Testing six moments of three qubits

X, Y, Z are Pauli matrices. Does any state have these means?
  (a) ⟨X₂⟩ = 0.5, ⟨Z₃⟩ = 0, ⟨X₂Z₃⟩ = 0, ⟨Y₂Y₃⟩ = −0.1, ⟨Z₂X₃⟩ = −0.5, ⟨Y₁Y₂Z₃⟩ = −0.9
  (b) ⟨X₂⟩ = −0.2, ⟨Z₃⟩ = −0.7, ⟨X₂Z₃⟩ = −0.7, ⟨Y₂Y₃⟩ = 0.3, ⟨Z₂X₃⟩ = −0.3, ⟨Y₁Y₂Z₃⟩ = −0.4
  (c) ⟨X₂⟩ = 0.5, ⟨Z₃⟩ = 0.4, ⟨X₂Z₃⟩ = 0.8, ⟨Y₂Y₃⟩ = 0.9, ⟨Z₂X₃⟩ = 0.7, ⟨Y₁Y₂Z₃⟩ = −0.1
  (d) ⟨X₂⟩ = −0.3, ⟨Z₃⟩ = −0.3, ⟨X₂Z₃⟩ = −0.3, ⟨Y₂Y₃⟩ = −0.5, ⟨Z₂X₃⟩ = 0.8, ⟨Y₁Y₂Z₃⟩ = −0.7

(a) For A = x₁ + x₂·iY₁Z₂ + x₃·Z₂X₃ + x₄·Z₃ + x₅·X₂Z₃ with real x, every state has ⟨A†A⟩ = xᵀMx ≥ 0. Here Mᵢⱼ is the real part of ⟨Oᵢ†Oⱼ⟩, for the operators O in A:
  M₁₁ = 1; M₁₂ = 0; M₁₃ = ⟨Z₂X₃⟩; M₁₄ = ⟨Z₃⟩; M₁₅ = ⟨X₂Z₃⟩
  M₂₂ = 1; M₂₃ = 0; M₂₄ = 0; M₂₅ = ⟨Y₁Y₂Z₃⟩
  M₃₃ = 1; M₃₄ = 0; M₃₅ = ⟨Y₂Y₃⟩
  M₄₄ = 1; M₄₅ = ⟨X₂⟩
  M₅₅ = 1
With the given numbers, M = [[1, 0, −0.5, 0, 0], [0, 1, 0, 0, −0.9], [−0.5, 0, 1, 0, −0.1], [0, 0, 0, 1, 0.5], [0, −0.9, −0.1, 0.5, 1]]. No principal 2 × 2 minor is negative. Completing squares,
  10xᵀMx = (5/2)(2x₁ − x₃)² + (5/2)(2x₄ + x₅)² + (1/10)(10x₂ − 9x₅)² + (1/30)(15x₃ − 2x₅)² − (11/15)x₅².

The squared forms are independent, so a negative coefficient makes xᵀMx negative for some x, and no state has these means. For example, A = 2iY₁Z₂ − Z₃ + 2X₂Z₃ demands 9 + 8⟨Y₁Y₂Z₃⟩ − 4⟨X₂⟩ ≥ 0, but 9 + 8·(−0.9) − 4·0.5 = −0.2.

(b) With the given numbers, M = [[1, 0, −0.3, −0.7, −0.7], [0, 1, 0, 0, −0.4], [−0.3, 0, 1, 0, 0.3], [−0.7, 0, 0, 1, −0.2], [−0.7, −0.4, 0.3, −0.2, 1]]. Completing squares,
  10xᵀMx = (2/5)(5x₂ − 2x₅)² + (1/10)(−3x₁ + 10x₃ + 3x₅)² + (1/10)(−7x₁ + 10x₄ − 2x₅)² + (3/140)(14x₁ − 25x₅)² − (881/140)x₅².

No state has these means: A = 1 + Z₃ + X₂Z₃ demands 3 + 2⟨Z₃⟩ + 2⟨X₂Z₃⟩ + 2⟨X₂⟩ ≥ 0, but 3 + 2·(−0.7) + 2·(−0.7) + 2·(−0.2) = −0.2.

(c) With the given numbers, M = [[1, 0, 0.7, 0.4, 0.8], [0, 1, 0, 0, −0.1], [0.7, 0, 1, 0, 0.9], [0.4, 0, 0, 1, 0.5], [0.8, −0.1, 0.9, 0.5, 1]]. Completing squares,
  10xᵀMx = (1/10)(10x₂ − x₅)² + (1/10)(7x₁ + 10x₃ + 9x₅)² + (1/10)(4x₁ + 10x₄ + 5x₅)² + (1/350)(35x₁ − 3x₅)² − (127/175)x₅².

No state has these means: A = 2Z₂X₃ + Z₃ − 2X₂Z₃ demands 9 − 8⟨Y₂Y₃⟩ − 4⟨X₂⟩ ≥ 0, but 9 − 8·0.9 − 4·0.5 = −0.2.

(d) With the given numbers, M = [[1, 0, 0.8, −0.3, −0.3], [0, 1, 0, 0, −0.7], [0.8, 0, 1, 0, −0.5], [−0.3, 0, 0, 1, −0.3], [−0.3, −0.7, −0.5, −0.3, 1]]. Completing squares,
  10xᵀMx = (1/10)(10x₂ − 7x₅)² + (1/10)(8x₁ + 10x₃ − 5x₅)² + (1/10)(−3x₁ + 10x₄ − 3x₅)² + (1/170)(x₁ + 17x₅)² + (229/85)x₁².

No square has a negative coefficient, which proves nothing by itself. But the means are those of |↑↑↑⟩ − 2|↑↓↑⟩ + 3|↑↓↓⟩ + |↓↑↑⟩ + 2|↓↑↓⟩ − |↓↓↑⟩ (with Z = 1 on ↑), of squared norm 20.